Sum-rule bounds on the frontier π polarizability of maltol

Maltol, C₆H₆O₃, has the SMILES Cc1occc(=O)c1O, whose order numbers its heavy atoms. Its heavy atoms are held planar, with these (x, y, z) in Å and their images under x → −x: C1 (0, 0.49, −2.22), C2 (0, 0.03, −0.80), O3 (0, −1.33, −0.67), C4 (0, −1.89, 0.56), C5 (0, −1.18, 1.71), C6 (0, 0.26, 1.66), O7 (0, 1.05, 2.62), C8 (0, 0.82, 0.30), O9 (0, 2.17, 0.25), H on C1 (0, 1.58, −2.26), H on C1 (0.88, 0.12, −2.76), H on O9 (0, 2.43, 1.20). The other hydrogens lie on the outer bisectors, with C–H = 1.09 Å. π means odd in x. Ĥ is the Coulomb Hamiltonian of 8 of its 12 valence π electrons (58 electrons in all are frozen) in 8 orbitals: π₃² π₄² π₅² π₆² of Hartree–Fock (RHF) in 6-31G, and the 4 virtual π combinations closest to the STO-3G space. Its rounded integrals define a finite-basis problem, not the continuum one. Energies are in Eh, with totals counted from E(RHF) = −455.056 Eh. The Fock levels are π₃ −0.577 (44% on C1), π₄ −0.532 (34% on O7), π₅ −0.396 (40% on C5), π₆ −0.341 (27% on C8), π₇ 0.134 (30% on C6), π₈ 0.209, π₉ 0.383 (31% on C6) and π₁₀ 0.657 (49% on H). Percentages are uncertified weights of orbitals on atoms (all H together) and, below, of vectors in excitations i → a of the RHF determinant (only the largest are listed).

ψ is the lowest of 1764 ¹A′ states (in Cs). An excited state n, at ω above it, has strength s = |⟨n|Z|ψ⟩|², where Z sums the electrons' coordinates. Bound α_zz = 2Σs/ω, and likewise α_yy, in atomic units, from the sums m_k = Σsωᵏ, which are expectation values in ψ, and a sharp floor under ω. Bounds are rounded outwards. Widths are taken from the printed bounds; other table entries, intermediate steps and diagnostics use unrounded values.

Z takes ψ into 1763 excited ¹A′ states, as 46% π₆ → π₇, 17% π₅ → π₈ and 6.1% π₄ → π₈. The lowest (71% π₆ → π₇) has ω ≥ Δ = 0.281. Both ψ and Δ come from an untimed diagonalization, and are then verified. The sums are m₀ = 6.95804, m₁ = 3.06632, m₂ = 1.59141 and m₃ = 1.00428. Putting every ω at Δ gives Unsöld's α_zz ≤ 2m₀/Δ = 13.916/0.281 ≈ 49.6. The mean is a₁ = m₁/m₀ = 0.44069, so by convexity α_zz ≥ 13.916/0.44069 ≈ 31.5. With the variance b₁² = m₂/m₀ − a₁² ≈ 0.03451, the worst case is a 2×2 matrix with elements a₁, b₁ and a* that has one level at Δ. That needs a* = 0.281 + 0.03451/(0.44069 − 0.281) ≈ 0.4971, so α_zz ≤ 13.916/(0.44069 − 0.03451/0.4971) ≈ 37.5. From m₃ the true element is a₂ ≈ 0.8210, and 13.916/(0.44069 − 0.03451/0.8210) ≈ 34.9 is a lower bound again. In general the sums through m_2k fix k Lanczos steps, and α_zz = 2m₀/(a₁ − b₁²/(a₂ − b₂²/…)). As the derivatives of 1/ω alternate in sign, this is too low when cut off after a_k (Gauss), and too high when closed by the a* that puts a pole at Δ (Radau):
k | a_k | b_k | a* | α_zz ≥ | ≤ | width/middle
1 | 0.4407 | 0.1858 | 0.4971 | 31.5 | 37.5 | 17%
2 | 0.8210 | 0.3432 | 0.6447 | 34.9 | 36.0 | 3.1%
3 | 1.178 | 0.6010 | 0.9584 | 35.42 | 35.73 | 0.87%
4 | 1.281 | 0.5505 | 1.221 | 35.624 | 35.697 | 0.20%
5 | 1.960 | 0.7948 | 1.136 | 35.663 | 35.685 | 0.062%
6 | 1.795 | 0.8928 | 1.492 | 35.6747 | 35.6814 | 0.019%

The 6 steps take 20 ms. At k = 2, Gauss puts the rounded strengths 5.968 at 0.365 and 0.990 at 0.897, and Radau 2.903 at 0.281, 3.729 at 0.506 and 0.326 at 1.120. The uncertified spectrum's main lines are 2.05 at 0.281 (71% π₆ → π₇), 2.16 at 0.395 (26% π₅ → π₈) and 0.527 at 0.465 (20% π₄ → π₈). Radau's pole at Δ gives 57% of its bound, and the real level 41% of α_zz. The upper side has 29% of the unrounded slack. The oscillator strengths sum to 2m₁ = 6.13, against 8 active electrons.

Y takes ψ into 1763 excited ¹A′ states, as 37% π₅ → π₇, 22% π₆ → π₈ and 6.3% π₃ → π₁₀. The lowest (71% π₆ → π₇) has ω ≥ Δ = 0.281. Here m₀ = 4.788, so α_yy ≤ 9.575/0.281 ≈ 34.1, and then:
k | a_k | b_k | a* | α_yy ≥ | ≤ | width/middle
1 | 0.4495 | 0.1752 | 0.4631 | 21.3 | 25.0 | 16%
2 | 0.8656 | 0.2588 | 0.4475 | 23.12 | 23.55 | 1.8%
3 | 1.079 | 0.6412 | 0.9321 | 23.27 | 23.41 | 0.60%
4 | 1.442 | 0.5530 | 0.8810 | 23.341 | 23.373 | 0.14%

By each table's last row, the difference α_zz − α_yy lies in [12.3017, 12.3404], and its sign is settled at k = 1. At a frequency ν < 0.281, 2/ω becomes 1/(ω − ν) + 1/(ω + ν). At k = 6, the ν² coefficient of α_zz lies in [296.4, 297.9], and α_zz(ν) in:
ν | k = 1 | k = 2 | k = 6
0.084 | [32.7, 40.5] | [36.7, 38.5] | [37.925, 37.946]
0.17 | [37.0, 54.6] | [44.0, 49.9] | [47.85, 48.07]
0.25 | [46.5, 147.2] | [63.9, 119.3] | [93.5, 103.0]